Casimir bounds for a Heisenberg magnet on a graph of twelve sites and 18 bonds

Site i has spin sᵢ and spin vector Sᵢ (ħ = 1). Enclose the lowest eigenvalue E₀ of
  (a) H = 2S₁·S₂ + 3S₂·S₃ + 2S₂·S₄ + 2S₂·S₅ + 3S₃·S₆ + 3S₃·S₇ − S₄·S₅ + 2S₄·S₈ − S₄·S₉ − S₅·S₉ + 2S₅·S₁₀ + 3S₆·S₇ + 3S₆·S₁₀ + 3S₇·S₈ + 2S₈·S₉ + 2S₈·S₁₁ + 2S₉·S₁₀ + 2S₁₀·S₁₂, with spin 1 on sites 1, 11 and 12; 1/2 on sites 2, 3, 4, 5, 6, 7, 8, 9 and 10
  (b) H = S₁·S₂ + S₂·S₃ + S₂·S₄ + S₂·S₅ + 2S₃·S₆ + 2S₃·S₇ + 2S₄·S₅ + S₄·S₈ + 2S₄·S₉ + 2S₅·S₉ + S₅·S₁₀ + 2S₆·S₇ + S₆·S₁₀ + S₇·S₈ + S₈·S₉ + S₈·S₁₁ + S₉·S₁₀ + S₁₀·S₁₂, with all spins 1/2

Bounds are rounded outwards (lower ones down, upper ones up). Percentages come from the rounded numbers as printed.

(a) Giving each term its own lowest eigenvalue, E₀ ≥ −117/4. Larger blocks can do better, and the addition of angular momenta solves some of them.

If the spins of two groups of sites add up to p ≥ q, the scalar product of their spin vectors is at least −q(p + 1). Allowing stars (a site with some of its neighbours), write H as the sum of the left sides in
  −S₄·S₅ ≥ −1/4
  −S₄·S₉ ≥ −1/4
  −S₅·S₉ ≥ −1/4
  2S₂·(S₁ + S₃ + S₄ + S₅) ≥ −2·(1/2)·(7/2) = −7/2
  (1/2)S₃·(S₆ + S₇) ≥ −(1/2)·(1/2)·2 = −1/2
  S₃·(S₂ + S₆ + S₇) ≥ −(1/2)·(5/2) = −5/4
  (1/2)S₆·(S₃ + S₇) ≥ −1/2
  S₆·(S₃ + S₇ + S₁₀) ≥ −5/4
  (1/2)S₇·(S₃ + S₆) ≥ −1/2
  S₇·(S₃ + S₆ + S₈) ≥ −5/4
  2S₈·(S₄ + S₇ + S₉ + S₁₁) ≥ −7/2
  2S₁₀·(S₅ + S₆ + S₉ + S₁₂) ≥ −7/2
The shared terms add up: 2 + 1 = 3 for S₂·S₃; 1/2 + 1 + 1/2 + 1 = 3 for S₃·S₆, S₃·S₇, S₆·S₇; 1 + 2 = 3 for S₆·S₁₀, S₇·S₈. So E₀ ≥ −33/2 = −16.5.

Over all pairs of a group with total spin S, Σ Sᵢ·Sⱼ = [S(S+1) − Σ sᵢ(sᵢ+1)]/2. Allowing fully connected groups, write H as the sum of the left sides in
  −S₄·S₅ ≥ −1/4
  −S₄·S₉ ≥ −1/4
  −S₅·S₉ ≥ −1/4
  2S₂·(S₁ + S₃ + S₄ + S₅) ≥ −7/2
  S₃·(S₂ + S₆ + S₇) ≥ −5/4
  S₆·(S₃ + S₇ + S₁₀) ≥ −5/4
  S₇·(S₃ + S₆ + S₈) ≥ −5/4
  2S₈·(S₄ + S₇ + S₉ + S₁₁) ≥ −7/2
  2S₁₀·(S₅ + S₆ + S₉ + S₁₂) ≥ −7/2
  S₃·S₆ + S₃·S₇ + S₆·S₇ ≥ (3/4 − 3·(3/4))/2 = −3/4
Here 2 + 1 = 3 for S₂·S₃; 1 + 1 + 1 = 3 for S₃·S₆, S₃·S₇, S₆·S₇; 1 + 2 = 3 for S₆·S₁₀, S₇·S₈. So E₀ ≥ −63/4 = −15.75. Allowing bipartite blocks (two groups with every bond between them) gains nothing.

For an upper bound, take the state with
  S₁ + S₄ + S₅ (spin 2) and S₂ coupled to spin 3/2 up, with scalar product −3/2 and ⟨S₁ᶻ⟩ = 9/10, ⟨S₂ᶻ⟩ = −3/10, ⟨S₄ᶻ⟩ = ⟨S₅ᶻ⟩ = 9/20
  S₇ + S₁₁ (spin 3/2) and S₈ coupled to spin 1 up, with scalar product −5/4 and ⟨S₇ᶻ⟩ = 5/12, ⟨S₈ᶻ⟩ = −1/4, ⟨S₁₁ᶻ⟩ = 5/6
  S₉ + S₁₂ (spin 3/2) and S₁₀ coupled to spin 1 up, with scalar product −5/4 and ⟨S₉ᶻ⟩ = 5/12, ⟨S₁₀ᶻ⟩ = −1/4, ⟨S₁₂ᶻ⟩ = 5/6
  the singlet S₃·S₆ = −3/4
In a group of sites at its largest spin p, Sᵢ acts as sᵢ/p times the group's spin, and an inner bond gives sᵢsⱼ. The moments follow from a rule: if spins p and q are coupled to total spin S with Sᶻ = S, the first has the mean z component [S(S+1) + p(p+1) − q(q+1)]/(2S + 2). A bond between separate factors of the state gives ⟨Sᵢᶻ⟩⟨Sⱼᶻ⟩. This gives ⟨H⟩ = 2·(−3/4) + 2·(−3/8) + 2·(−3/8) + 3·(−3/4) − 1/4 + 2·(9/20)·(−1/4) − (9/20)·(5/12) − (9/20)·(5/12) + 2·(9/20)·(−1/4) + 3·(−5/12) + 2·(−1/4)·(5/12) + 2·(−5/6) + 2·(−5/12) + 2·(−5/6) = −11.95.

Hence −15.75 ≤ E₀ ≤ −11.95, a gap of 32% of the trial energy's depth below the spectrum's mean (at 0). Numerically (uncertified) E₀ ≈ −13.1533, so the lower bound has 68% of the slack.

(b) Term by term, E₀ ≥ −18.

Allowing stars, write H as the sum of the left sides in
  S₁·S₂ ≥ −(1/2)·(3/2) = −3/4
  S₈·S₁₁ ≥ −3/4
  S₁₀·S₁₂ ≥ −3/4
  S₃·(S₂ + S₆ + S₇) ≥ −5/4
  S₄·(S₂ + S₅ + S₈ + S₉) ≥ −(1/2)·3 = −3/2
  S₅·(S₂ + S₄ + S₉ + S₁₀) ≥ −3/2
  S₆·(S₃ + S₇ + S₁₀) ≥ −5/4
  S₇·(S₃ + S₆ + S₈) ≥ −5/4
  S₉·(S₄ + S₅ + S₈ + S₁₀) ≥ −3/2
Here 1 + 1 = 2 for S₃·S₆, S₃·S₇, S₄·S₅, S₄·S₉, S₅·S₉, S₆·S₇. So E₀ ≥ −21/2 = −10.5.

Allowing fully connected groups, write H as the sum of the left sides in
  S₂·(S₁ + S₃ + S₄ + S₅) ≥ −3/2
  S₈·(S₄ + S₇ + S₉ + S₁₁) ≥ −3/2
  S₁₀·(S₅ + S₆ + S₉ + S₁₂) ≥ −3/2
  2[S₃·S₆ + S₃·S₇ + S₆·S₇] ≥ 2(3/4 − 3·(3/4))/2 = −3/2
  2[S₄·S₅ + S₄·S₉ + S₅·S₉] ≥ −3/2
So E₀ ≥ −15/2 = −7.5. Allowing bipartite blocks gains nothing.

For an upper bound, take the state with
  S₆ + S₁₂ (spin 1) and S₁₀ coupled to spin 1/2 up, with scalar product −1 and ⟨S₆ᶻ⟩ = ⟨S₁₂ᶻ⟩ = 1/3, ⟨S₁₀ᶻ⟩ = −1/6
  S₈ and S₉ + S₁₁ (spin 1) coupled to spin 1/2 up, with scalar product −1 and ⟨S₈ᶻ⟩ = −1/6, ⟨S₉ᶻ⟩ = ⟨S₁₁ᶻ⟩ = 1/3
  the singlets S₁·S₂ = S₃·S₇ = S₄·S₅ = −3/4
This gives ⟨H⟩ = −3/4 + 2·(−3/4) + 2·(−3/4) − 1/2 − 1/2 − 1/2 + (1/3)·(−1/6) − 1/2 = −209/36 ≤ −5.8055.

Hence −7.5 ≤ E₀ ≤ −5.8055, a gap of 29% of the trial energy's depth below the spectrum's mean (at 0). Numerically E₀ ≈ −6.4405, so the lower bound has 63% of the slack.